3-state Potts model on the checkerboard lattice, with J₁, J₂ and J₄

The infinite checkerboard lattice consists of the integer points (x, y) with x + y odd, with metric R² = x² + y². Only symmetries that also keep the grid of points with x and y both even count. Each site has one of 3 colours s, and H = Σ J δ(sᵢ, sⱼ), counting each pair once, with couplings labelled by symmetry class.

class | R² | example | pairs per site
1 | 2 | (1,0) to (0,1) | 2
2 | 4 | (−1,0) to (1,0) | 1
4 | 10 | (3,0) to (0,1) | 4

Bound the ground-state energy per site, E₀, for (J₁, J₂, J₄) = (4, 1, −1), (5, −2, −3), (3, 2, −1), (−6, 1, 1), (−4, 1, 4) and (−8, 1, 1).

With spatial averages P = ⟨δ(sᵢ, sⱼ)⟩, the energy per site is E = 2J₁P₁ + J₂P₂ + 4J₄P₄. An inequality that holds in every state of a small cluster can be averaged over all the cluster's symmetry images. That makes it a linear constraint on these moments in any configuration, periodic or not. Below, a, b, c, … are the values on a cluster's sites, in order, and brackets give the classes of their pairs. Each step adds a constraint that the last optimum violates, and minimizes E again. The steps were picked from a wider search, with the final certificate known.

For (4, 1, −1), E = 8P₁ + P₂ − 4P₄. Term by term, E ≥ −4 at the moments (P₁, P₂, P₄) = (0, 0, 1).
On the triangle a (0,−1), b (3,0), c (0,1) [ac in class 2; ab, bc in 4], weights 1, −1, 1 give ⟨Σ N²⟩ = 3 + 2P₂ − 4P₄ ≥ 1, or L₁ = 1 + P₂ − 2P₄ ≥ 0. Here N is the total weight of the sites of one colour, and 3 integers with a given sum have the least Σ N² when as equal as possible. It was −1 at the last optimum; now linear programming gives E ≥ −3 at (0, 1, 1).
On the triangle a (1,0), b (3,0), c (0,1) [ac in 1; ab in 2; bc in 4], weights 1, −1, 1 give ⟨Σ N²⟩ = 3 + 2P₁ − 2P₂ − 2P₄ ≥ 1, or L₂ = 1 + P₁ − P₂ − P₄ ≥ 0. It was −1; now E ≥ −7/3 at (0, 1/3, 2/3).
On the square a (0,−1), b (−1,0), c (1,0), d (0,1) [ab, ac, bd, cd in 1; ad, bc in 2], unit weights give ⟨Σ N²⟩ = 4 + 8P₁ + 4P₂ ≥ 4+1+1, or L₃ = −1 + 4P₁ + 2P₂ ≥ 0. It was −1/3; now E ≥ −15/8 at (1/16, 3/8, 11/16).
On a (0,−1), b (1,0), c (3,0), d (0,1) [ab, bd in 1; ad, bc in 2; ac, cd in 4], weights 1, 1, −1, 1 give ⟨Σ N²⟩ = 4 + 4P₁ − 4P₄ ≥ 1+1, or L₄ = 1 + 2P₁ − 2P₄ ≥ 0. It was −1/4; now E ≥ −3/2 at (0, 1/2, 1/2).
The certificate is E + 3/2 = (1/2)L₃ + 2L₄ + 2P₁, in which no term is negative. From above, a search of periodic cells suggests colour 1 where y ≡ 0 mod 3; colour 2 for 2; otherwise colour 3 (6-site cell). Per cell 0 of 12, 3 of 6 and 12 of 24 pairs are alike, which matches the optimum, so E₀ = −3/2.
Relative to the ordering energy (a uniformly random configuration’s energy minus this one’s), 5/3 + 3/2 = 19/6, the gap went 79%, 47%, 26%, 12%, 0, and dropping one constraint reopens it to 16% (L₃) or 12% (L₄). For general couplings the multipliers are J₂/2 on L₃, −2J₄ on L₄ and 2J₁ − 2J₂ + 4J₄ on P₁. Varying J₄ alone, the proof holds for −3/2 ≤ J₄ ≤ 0. Below −3/2 the structure is beaten by colour 1 where 3x + y ≡ 1 mod 8; colour 2 for 3; otherwise colour 3 (8-site cell), with moments (1/8, 1/4, 5/8). Above 0 it is beaten by colour 1 at (1,0); colour 2 at (1,2); otherwise colour 3, with periods (2,2), (2,−2) (4-site √2×√2 cell), with moments (0, 1/2, 0).

For (5, −2, −3), E = 10P₁ − 2P₂ − 12P₄. With L₁ to L₄, E ≥ −15/2 at (1/4, 1/2, 3/4).
The certificate is E + 15/2 = L₁ + 3L₂ + (7/2)L₄. Take colour 1 where 3x + y ≡ 1, 3 mod 8; otherwise colour 2 (8-site cell). Per cell 4 of 16, 4 of 8 and 24 of 32 pairs are alike, which matches the optimum, so E₀ = −15/2.
Relative to the ordering energy, −4/3 + 15/2 = 37/6, dropping one constraint reopens the gap to 8.1% (L₁), 24% (L₂) or 14% (L₄). For general couplings the multipliers are −J₁ − 2J₄ on L₁, −J₁ − J₂ − 2J₄ on L₂ and (3J₁ + J₂ + 2J₄)/2 on L₄. Varying J₄ alone, the proof holds for −13/2 ≤ J₄ ≤ −5/2. Below −13/2 the structure is beaten by colour 1 everywhere, with moments (1, 1, 1). Above −5/2 it is beaten by colour 1 where y ≡ 0 mod 3; colour 2 for 2; otherwise colour 3 (6-site cell), with moments (0, 1/2, 1/2).

For (3, 2, −1), E = 6P₁ + 2P₂ − 4P₄. With L₁ to L₄, E ≥ −5/4 at (1/8, 1/4, 5/8).
The certificate is E + 5/4 = (1/2)L₁ + (3/4)L₃ + (3/2)L₄. Take colour 1 where 3x + y ≡ 1 mod 8; colour 2 for 3; otherwise colour 3 (8-site cell). Per cell 2 of 16, 2 of 8 and 20 of 32 pairs are alike, which matches the optimum, so E₀ = −5/4.
Relative to the ordering energy, 4/3 + 5/4 = 31/12, dropping one constraint reopens the gap to 9.7% (L₁), 29% (L₃) or 15% (L₄). The simpler choice of colour 1 where y ≡ 0 mod 3; colour 2 for 2; otherwise colour 3 (6-site cell) has moments (0, 1/2, 1/2), so the certificate's nonzero term is L₁ = 1/2, and it lies (1/2)·(1/2) = 1/4 above the lower bound.

For (−6, 1, 1), E = −12P₁ + P₂ + 4P₄. With L₁ to L₄, E ≥ −12 at (1, 0, 0).
On (−1,0), (1,0), (0,1) [ac, bc in 1; ab in 2], weights 1, 1, −1 give ⟨Σ N²⟩ = 3 − 4P₁ + 2P₂ ≥ 1, or L₅ = 1 − 2P₁ + P₂ ≥ 0. It was −1; now E ≥ −11 at (1, 1, 0).
On the sites of L₂, weights −1, 1, 1 give ⟨Σ N²⟩ = 3 − 2P₁ − 2P₂ + 2P₄ ≥ 1, or L₆ = 1 − P₁ − P₂ + P₄ ≥ 0. It was −1; now E ≥ −23/3 at (2/3, 1/3, 0).
On the sites of L₄, weights 1, −1, 1, 1 give ⟨Σ N²⟩ = 4 − 4P₁ + 4P₄ ≥ 1+1, or L₇ = 1 − 2P₁ + 2P₄ ≥ 0. It was −1/3; now E ≥ −15/2 at (3/4, 1/2, 1/4).
The certificate is E + 15/2 = 4L₅ + 3L₆ + (1/2)L₇. Take colour 1 where x − y ≡ 1, 3 mod 8; otherwise colour 2 (8-site cell). Per cell 12 of 16, 4 of 8 and 8 of 32 pairs are alike, which matches the optimum, so E₀ = −15/2.
Relative to the ordering energy, −7/3 + 15/2 = 31/6, the gap went 87%, 68%, 3.2%, 0, and dropping one constraint reopens it to 48% (L₅), 29% (L₆) or 3.2% (L₇). As P₁ = 3/4 − (1/2)L₅ − (1/2)L₆ + (1/4)L₇, any configuration within ε of E₀ has 3/4 − (1/6)ε ≤ P₁ ≤ 3/4 + (1/2)ε.

For (−4, 1, 4), E = −8P₁ + P₂ + 16P₄. With L₁ to L₇, E ≥ −4 at (1/2, 0, 0).
The certificate is E + 4 = L₅ + 3L₇ + 10P₄. Take colour 1 where x − y ≡ 0 mod 3; colour 2 for 1; otherwise colour 3 (6-site cell). Per cell 6 of 12, 0 of 6 and 0 of 24 pairs are alike, which matches the optimum, so E₀ = −4.
Relative to the ordering energy, 3 + 4 = 7, dropping one constraint reopens the gap to 14% (L₇). Dropping just L₅ costs nothing. As P₁ = 1/2 − (1/2)L₇ + P₄, any configuration within ε of E₀ has 1/2 − (1/6)ε ≤ P₁ ≤ 1/2 + (1/10)ε.

For (−8, 1, 1), E = −16P₁ + P₂ + 4P₄. With L₁ to L₇, E ≥ −11 at (1, 1, 1).
The certificate is E + 11 = 5L₅ + 4L₆ + 2(1 − P₁). Take colour 1 everywhere. Per cell 4 of 4, 2 of 2 and 8 of 8 pairs are alike, which matches the optimum, so E₀ = −11.
Relative to the ordering energy, −11/3 + 11 = 22/3, dropping one constraint reopens the gap to 41% (L₅) or 27% (L₆). For general couplings the multipliers are J₂ + 4J₄ on L₅, 4J₄ on L₆ and −2J₁ − 2J₂ − 12J₄ on (1 − P₁). Varying J₄ alone, the proof holds for 0 ≤ J₄ ≤ 7/6. Above 7/6 the structure is beaten by colour 1 where x − y ≡ 1, 3 mod 8; otherwise colour 2 (8-site cell), with moments (3/4, 1/2, 1/4).

The searches whose results were kept took 0.01 s, with candidate clusters and inequalities already listed.